Four particles on a line with contact forces, of masses 4, 1, 1 and 4

In the 1D continuum (ħ = 1), four particles with masses 4, 1, 1 and 4 have
H = p₁²/8 + p₂²/2 + p₃²/2 + p₄²/8 − 3δ(x₁₂) − 4δ(x₂₃) − 6δ(x₂₄) − δ(x₃₄).
E is the bottom of the spectrum at zero total momentum, with no exchange symmetry imposed. Here xᵢⱼ = xᵢ − xⱼ.

Final and intermediate bounds are rounded outwards (lower ones down, upper ones up). Percentage gaps come from the printed bounds.

1. Pairs. If the momentum k is conjugate to a separation x, the lowest level of ak² − gδ(x) is −g²/(4a). A sum of such terms is at least the sum of their minima, and repulsions can be dropped. If each particle splits its kinetic energy equally among its attractive pairs, they get a = 7/24, 5/12, 11/48, 5/16, and E ≥ −(9/(7/24) + 16/(5/12) + 36/(11/48) + 1/(5/16))/4 = −22094/385 ≥ −57.39.

2. Local energy. The kinks of ψ = exp(−0.4(6|x₁₂| + 5|x₂₃| + 12|x₂₄| + 2|x₃₄|)) cancel every δ. With the particles in a given order, ψ decays along each gap at a rate that sums the coefficients across it. Let Q = Σ (change of rate at a particle)²/(its mass). With rates in units of 0.4, Hψ/ψ = −0.08Q. Up to symmetry the orders are
1234: rates 6, 17, 14; Q = 6²/4 + 11² + 3² + 14²/4 = 188
1243: rates 6, 17, 7; Q = 6²/4 + 11² + 10²/4 + 7² = 204
1324: rates 6, 13, 14; Q = 6²/4 + 7² + 1² + 14²/4 = 108
1342: rates 6, 13, 23; Q = 6²/4 + 7² + 10²/4 + 23² = 612
1423: rates 6, 20, 7; Q = 6²/4 + 14²/4 + 13² + 7² = 276
1432: rates 6, 20, 23; Q = 6²/4 + 14²/4 + 3² + 23² = 596
2134: rates 23, 17, 14; Q = 23² + 6²/4 + 3² + 14²/4 = 596
2143: rates 23, 17, 7; Q = 23² + 6²/4 + 10²/4 + 7² = 612
2314: rates 23, 20, 14; Q = 23² + 3² + 6²/4 + 14²/4 = 596
2413: rates 23, 13, 7; Q = 23² + 10²/4 + 6²/4 + 7² = 612
3124: rates 7, 13, 14; Q = 7² + 6²/4 + 1² + 14²/4 = 108
3214: rates 7, 20, 14; Q = 7² + 13² + 6²/4 + 14²/4 = 276
By Barta's inequality a worst order, 1342, gives E ≥ −0.08·612 = −48.96.

3. The same ψ as a trial state. An order's weight is its relative multiplicity (1 unless marked) over the product of its rates:
Σ weights = 1/1428 + 1/714 + 1/1092 + 1/1794 + 1/840 + 1/2760 + 1/5474 + 1/2737 + 1/6440 + 1/2093 + 1/1274 + 1/1960 = 19/2499 ≤ 0.0076031,
Σ weights·Q = 188/1428 + 204/714 + 108/1092 + 612/1794 + 276/840 + 596/2760 + 596/5474 + 612/2737 + 596/6440 + 612/2093 + 108/1274 + 276/1960 = 5860/2499 ≥ 2.3449,
so E ≤ −0.08·2.3449/0.0076031 ≤ −24.67.

Result: −48.96 ≤ E ≤ −24.67. Relative to the trial state's total binding, 24.67, the gaps are 133% (equal shares) and 98.5% (local energy). Orders equivalent to 1342 hold 7.3% of ψ², and those equivalent to 1243, with the largest weight, hold 18.4%.

The same argument bounds each pair of fragments. Their largest Q add up to one of these values, each shown for one split:
234 and 1: 17² + 10²/4 + 7² = 363
134 and 2: 2² + 2²/4 = 5
124 and 3: 6²/4 + 12²/4 + 18² = 369
123 and 4: 6²/4 + 5² + 11² = 155
34 and 12: 2² + 2²/4 + 6²/4 + 6² = 50
24 and 13: 12² + 12²/4 = 180
So the break-up threshold is at least −0.08·369 = −29.52, which is too low for −24.67 to prove binding.

Second case. Four particles with masses 1, 1, 4 and 4 have
H = p₁²/2 + p₂²/2 + p₃²/8 + p₄²/8 − 4δ(x₁₂) − 4δ(x₁₃) − δ(x₁₄) − 6δ(x₂₃) − 6δ(x₃₄).

1. Pairs. If each particle splits its kinetic energy equally among its attractive pairs, they get a = 5/12, 5/24, 11/48, 7/24, 5/48, and E ≥ −(16/(5/12) + 16/(5/24) + 1/(11/48) + 36/(7/24) + 36/(5/48))/4 = −56652/385 ≥ −147.15.

2. Local energy. The kinks of ψ = exp(−0.4(5|x₁₂| + 8|x₁₃| + 2|x₁₄| + 12|x₂₃| + 30|x₃₄|)) cancel every δ. With rates in units of 0.4, Hψ/ψ = −0.08Q. Up to symmetry the orders are
1234: rates 15, 22, 32; Q = 15² + 7² + 10²/4 + 32²/4 = 555
1243: rates 15, 22, 50; Q = 15² + 7² + 28²/4 + 50²/4 = 1095
1324: rates 15, 49, 32; Q = 15² + 34²/4 + 17² + 32²/4 = 1059
1342: rates 15, 49, 17; Q = 15² + 34²/4 + 32²/4 + 17² = 1059
1423: rates 15, 43, 50; Q = 15² + 28²/4 + 7² + 50²/4 = 1095
1432: rates 15, 43, 17; Q = 15² + 28²/4 + 26²/4 + 17² = 879
2134: rates 17, 22, 32; Q = 17² + 5² + 10²/4 + 32²/4 = 595
2143: rates 17, 22, 50; Q = 17² + 5² + 28²/4 + 50²/4 = 1135
2314: rates 17, 43, 32; Q = 17² + 26²/4 + 11² + 32²/4 = 835
2413: rates 17, 49, 50; Q = 17² + 32²/4 + 1² + 50²/4 = 1171
3124: rates 50, 49, 32; Q = 50²/4 + 1² + 17² + 32²/4 = 1171
3214: rates 50, 43, 32; Q = 50²/4 + 7² + 11² + 32²/4 = 1051
By Barta's inequality a worst order, 2413, gives E ≥ −0.08·1171 = −93.68.

3. The same ψ as a trial state.
Σ weights = 1/10560 + 1/16500 + 1/23520 + 1/12495 + 1/32250 + 1/10965 + 1/11968 + 1/18700 + 1/23392 + 1/41650 + 1/78400 + 1/68800 ≤ 0.00063115,
Σ weights·Q = 555/10560 + 1095/16500 + 1059/23520 + 1059/12495 + 1095/32250 + 879/10965 + 595/11968 + 1135/18700 + 835/23392 + 1171/41650 + 1171/78400 + 1051/68800 ≥ 0.56725,
so E ≤ −0.08·0.56725/0.00063115 ≤ −71.90.

Result: −93.68 ≤ E ≤ −71.90. Relative to the trial state's total binding, 71.90, the gaps are 105% (equal shares) and 30.3% (local energy). Orders equivalent to 2413 hold 3.8% of ψ², and those equivalent to 1234, with the largest weight, hold 15.0%.

The same argument bounds each pair of fragments. Their largest Q add up to one of these values, each shown for one split:
234 and 1: 12² + 30²/4 + 42²/4 = 810
134 and 2: 10² + 28²/4 + 38²/4 = 657
124 and 3: 7² + 5² + 2²/4 = 75
123 and 4: 13² + 4²/4 + 17² = 462
34 and 12: 30²/4 + 30²/4 + 5² + 5² = 500
24 and 13: 8² + 8²/4 = 80
23 and 14: 12² + 12²/4 + 2² + 2²/4 = 185
So the break-up threshold is at least −0.08·810 = −64.8, and the cluster is bound by at least 7.1.

Third case. Four particles with masses 1, 1, 4 and 4 have
H = p₁²/2 + p₂²/2 + p₃²/8 + p₄²/8 − 3δ(x₁₂) − 3δ(x₁₃) − 2δ(x₁₄) + δ(x₂₃) − 2δ(x₂₄) − 3δ(x₃₄).

1. Pairs. If each particle splits its kinetic energy equally among its attractive pairs, they get a = 5/12, 11/48, 5/24, 7/24, 5/48, and E ≥ −(9/(5/12) + 9/(11/48) + 4/(5/24) + 4/(7/24) + 9/(5/48))/4 = −17343/385 ≥ −45.05.

2. Local energy. The kinks of ψ = exp(−0.1(15|x₁₂| + 24|x₁₃| + 16|x₁₄| − 8|x₂₃| + 16|x₂₄| + 60|x₃₄|)) cancel every δ. With rates in units of 0.1, Hψ/ψ = −0.005Q. Up to symmetry the orders are
1234: rates 55, 48, 92; Q = 55² + 7² + 44²/4 + 92²/4 = 5674
1243: rates 55, 48, 76; Q = 55² + 7² + 28²/4 + 76²/4 = 4714
1324: rates 55, 83, 92; Q = 55² + 28²/4 + 9² + 92²/4 = 5418
1342: rates 55, 83, 23; Q = 55² + 28²/4 + 60²/4 + 23² = 4650
1423: rates 55, 115, 76; Q = 55² + 60²/4 + 39² + 76²/4 = 6890
1432: rates 55, 115, 23; Q = 55² + 60²/4 + 92²/4 + 23² = 6570
2134: rates 23, 48, 92; Q = 23² + 25² + 44²/4 + 92²/4 = 3754
2143: rates 23, 48, 76; Q = 23² + 25² + 28²/4 + 76²/4 = 2794
2314: rates 23, 115, 92; Q = 23² + 92²/4 + 23² + 92²/4 = 5290
2413: rates 23, 83, 76; Q = 23² + 60²/4 + 7² + 76²/4 = 2922
3124: rates 76, 83, 92; Q = 76²/4 + 7² + 9² + 92²/4 = 3690
3214: rates 76, 115, 92; Q = 76²/4 + 39² + 23² + 92²/4 = 5610
By Barta's inequality the worst order, 1423, gives E ≥ −0.005·6890 = −34.45.

3. The same ψ as a trial state.
Σ weights = 1/242880 + 1/200640 + 1/419980 + 1/104995 + 1/480700 + 1/145475 + 1/101568 + 1/83904 + 1/243340 + 1/145084 + 1/580336 + 1/804080 ≤ 0.000065694,
Σ weights·Q = 5674/242880 + 4714/200640 + 5418/419980 + 4650/104995 + 6890/480700 + 6570/145475 + 3754/101568 + 2794/83904 + 5290/243340 + 2922/145084 + 3690/580336 + 5610/804080 ≥ 0.28901,
so E ≤ −0.005·0.28901/0.000065694 ≤ −21.99.

Result: −34.45 ≤ E ≤ −21.99. Relative to the trial state's total binding, 21.99, the gaps are 105% (equal shares) and 56.7% (local energy). Orders equivalent to 1423 hold 3.2% of ψ², and those equivalent to 2143, with the largest weight, hold 18.1%.

The same argument bounds each pair of fragments. Their largest Q (0 for one without attraction) add up to one of these values, each shown for one split:
234 and 1: 52²/4 + 24² + 76²/4 = 2696
134 and 2: 40² + 44²/4 + 84²/4 = 3848
124 and 3: 31² + 31² = 1922
123 and 4: 39² + 23² + 16²/4 = 2114
34 and 12: 60²/4 + 60²/4 + 15² + 15² = 2250
24 and 13: 16² + 16²/4 + 24² + 24²/4 = 1040
23 and 14: 16² + 16²/4 = 320
So the break-up threshold is at least −0.005·3848 = −19.24, and the cluster is bound by at least 2.75.